Sturmian bounds for H₆⁵⁺ as a piece of the triangular lattice

Nuclei 1–6, each of charge 1, are fixed in the xy plane at (0,1), (1,0), (1,2), (3,2), (5,2) and (7,2), with x in units of 0.6 and y in units of 0.6√3. An electron in ℝ³, at distances r₁, …, r₆ from them, has H = −½Δ − 1/r₁ − … − 1/r₆ in atomic units. We enclose its ground energy E.

Bounds are rounded outwards (lower ones down, upper ones up), and the ratios Mv/v up for E's lower bound and down for its upper one. Gaps and percentages of −E come from the printed bounds.

The point group is Cs, and no two sites are equivalent. The table gives the distances Rᵢⱼ, the potential of the other charges Zⱼ, and ⟨H⟩ (rounded up) in each nucleus's own 1s orbital. Distances, overlaps and matrices are shown rounded, but used unrounded.
site | to 1 | to 2 | to 3 | to 4 | to 5 | to 6 | Σ Zⱼ/Rᵢⱼ | 1s energy
1 | 0 | 1.2 | 1.2 | 2.08 | 3.17 | 4.33 | 2.69 | −2.83
2 | 1.2 | 0 | 2.08 | 2.4 | 3.17 | 4.16 | 2.29 | −2.58
3 | 1.2 | 2.08 | 0 | 1.2 | 2.4 | 3.6 | 2.84 | −2.97
4 | 2.08 | 2.4 | 1.2 | 0 | 1.2 | 2.4 | 2.98 | −3.10
5 | 3.17 | 3.17 | 2.4 | 1.2 | 0 | 1.2 | 2.71 | −2.86
6 | 4.33 | 4.16 | 3.6 | 2.4 | 1.2 | 0 | 2.00 | −2.32
Site 4 gives E ≤ −3.10, and merging all 6 units of charge gives E ≥ −18.

In the inner product of −½Δ + k²/2, k/rᵢ = Σₙ Pᵢₙ/n, where Pᵢₙ projects on the n² Sturmians of shell n about site i (hydrogen orbitals, all with exponent k). So H ≥ −k²/2 exactly when K = Σ ZᵢPᵢₙ/n is at most k (Birman–Schwinger). Past shell N, replacing 1/n by 1/(N+1) raises K and gives a lower bound on E, while replacing it by 0 gives an upper bound. As Σₙ Pᵢₙ = 1, either leaves a finite matrix.

For N = 1, K ≤ 3 + ½Σ ZᵢPᵢ₁, and that sum's nonzero eigenvalues are those of Mᵢⱼ = S(Rᵢⱼ)Zⱼ, with the overlap S(R) = (1+kR)e^(−kR). For a positive v, the top one lies between the least and greatest (Mv)ᵢ/vᵢ (Collatz–Wielandt). At k = 3.6, S(1.2) = 0.071, S(2.08) = 0.0048, S(2.4) = 0.0017 and the rest are under 0.0005. Here are M and a v:
M | 1 | 2 | 3 | 4 | 5 | 6 | v | Mv/v
1 | 1 | 0.071 | 0.071 | 0.005 | <0.001 | <0.001 | 1 | 1.147
2 | 0.071 | 1 | 0.005 | 0.002 | <0.001 | <0.001 | 1 | 1.078
3 | 0.071 | 0.005 | 1 | 0.071 | 0.002 | <0.001 | 1 | 1.149
4 | 0.005 | 0.002 | 0.071 | 1 | 0.071 | 0.002 | 1 | 1.150
5 | <0.001 | <0.001 | 0.002 | 0.071 | 1 | 0.071 | 1 | 1.144
6 | <0.001 | <0.001 | <0.001 | 0.002 | 0.071 | 1 | 1 | 1.073
So K ≤ 3 + 1.150/2 ≤ 3.6, and E ≥ −6.48.
For the upper bound, K ≥ Σ ZᵢPᵢ₁. At k = 1.8, S(1.2) = 0.364, S(2.08) = 0.112, S(2.4) = 0.071, S(3.17) = 0.022, S(3.6) = 0.011, S(4.16) = 0.0048 and S(4.33) = 0.0036. Here are M and a v:
M | 1 | 2 | 3 | 4 | 5 | 6 | v | Mv/v
1 | 1 | 0.364 | 0.364 | 0.112 | 0.022 | 0.004 | 11 | 1.805
2 | 0.364 | 1 | 0.112 | 0.071 | 0.022 | 0.005 | 8 | 1.803
3 | 0.364 | 0.112 | 1 | 0.364 | 0.071 | 0.011 | 12 | 1.831
4 | 0.112 | 0.071 | 0.364 | 1 | 0.364 | 0.071 | 12 | 1.817
5 | 0.022 | 0.022 | 0.071 | 0.364 | 1 | 0.364 | 9 | 1.829
6 | 0.004 | 0.005 | 0.011 | 0.071 | 0.364 | 1 | 5 | 1.868
So K reaches 1.803 ≥ 1.8, and E ≤ −1.62.

More shells, with k tuned, give these bounds in interval arithmetic. Only functions invariant under Cs are needed, as the ground state is positive.
N | functions | tail 6/(N+1) | lower | upper | gap/(−E) | time
1 | 6 | 3 | −6.37 | −1.64 | 135% | 70 ms
2 | 24 | 2 | −4.27 | −2.35 | 55% | 50 ms
3 | 60 | 3/2 | −3.75 | −2.88 | 25% | 70 ms
4 | 120 | 6/5 | −3.60 | −3.19 | 12% | 80 ms
6 | 336 | 6/7 | −3.519 | −3.435 | 2.4% | 0.2 s
8 | 720 | 2/3 | −3.506 | −3.479 | 0.77% | 0.8 s
11 | 1716 | 1/2 | −3.5008 | −3.4917 | 0.26% | 6.4 s
From N = 6 to 11 the gap falls like N^−3.7. The upper bound passes site 4's −3.10 by N = 4. An uncertified Ritz calculation in 294 Gaussians gives −3.4976.

A cut only misprices the weight beyond it. Here, uncertified, are the N = 11 trial state's weights ⟨Pᵢₙ⟩ in percent, the Gaussians' ⟨1/rᵢ⟩ = −∂E/∂Zᵢ, and the same derivative of the N = 2 lower bound.
site | n=1 | 2 | 3 | 4 | 5 | 6 | 7 | n>7 | ⟨1/rᵢ⟩ | at N=2
1 | 17.3 | 26.9 | 25.8 | 16.0 | 7.6 | 3.0 | 1.3 | 2.1 | 0.771 | 1.28
2 | 5.7 | 16.1 | 28.1 | 26.6 | 13.9 | 4.5 | 2.0 | 3.1 | 0.568 | 0.968
3 | 33.1 | 36.4 | 19.5 | 6.9 | 2.2 | 0.8 | 0.3 | 0.8 | 1.01 | 1.41
4 | 38.8 | 32.3 | 19.6 | 5.9 | 1.8 | 0.6 | 0.3 | 0.7 | 1.06 | 1.30
5 | 11.6 | 19.0 | 26.2 | 21.8 | 12.3 | 4.6 | 1.7 | 2.8 | 0.652 | 0.986
6 | 1.0 | 4.2 | 11.3 | 19.4 | 23.0 | 19.3 | 10.6 | 11.2 | 0.371 | 0.814
So ⟨−½Δ⟩ ≈ −3.498 + 0.771 + 0.568 + 1.01 + 1.06 + 0.652 + 0.371 ≈ 0.93. Cutting only some sites from 8 shells to 2 drops the lower bound from −3.506 to −3.753 for {6} (7.1% of −E), −3.632 for {2} (3.6%), −3.625 for {5} (3.4%), −3.590 for {1} (2.4%), −3.535 for {3} (0.83%) and −3.531 for {4} (0.72%).

Changing the charge of {1}, at N = 8:
charge | E
0.25 | [−3.056, −3.035]
0.5 | [−3.185, −3.164]
0.75 | [−3.331, −3.309]
1 | [−3.506, −3.479]
1.25 | [−3.729, −3.688]
1.5 | [−4.022, −3.950]
E is concave in it, with slope −⟨1/r₁⟩. So the chords from 1 to 0.75 and 1.25 prove 0.59 ≤ ⟨1/r₁⟩ ≤ 1.00.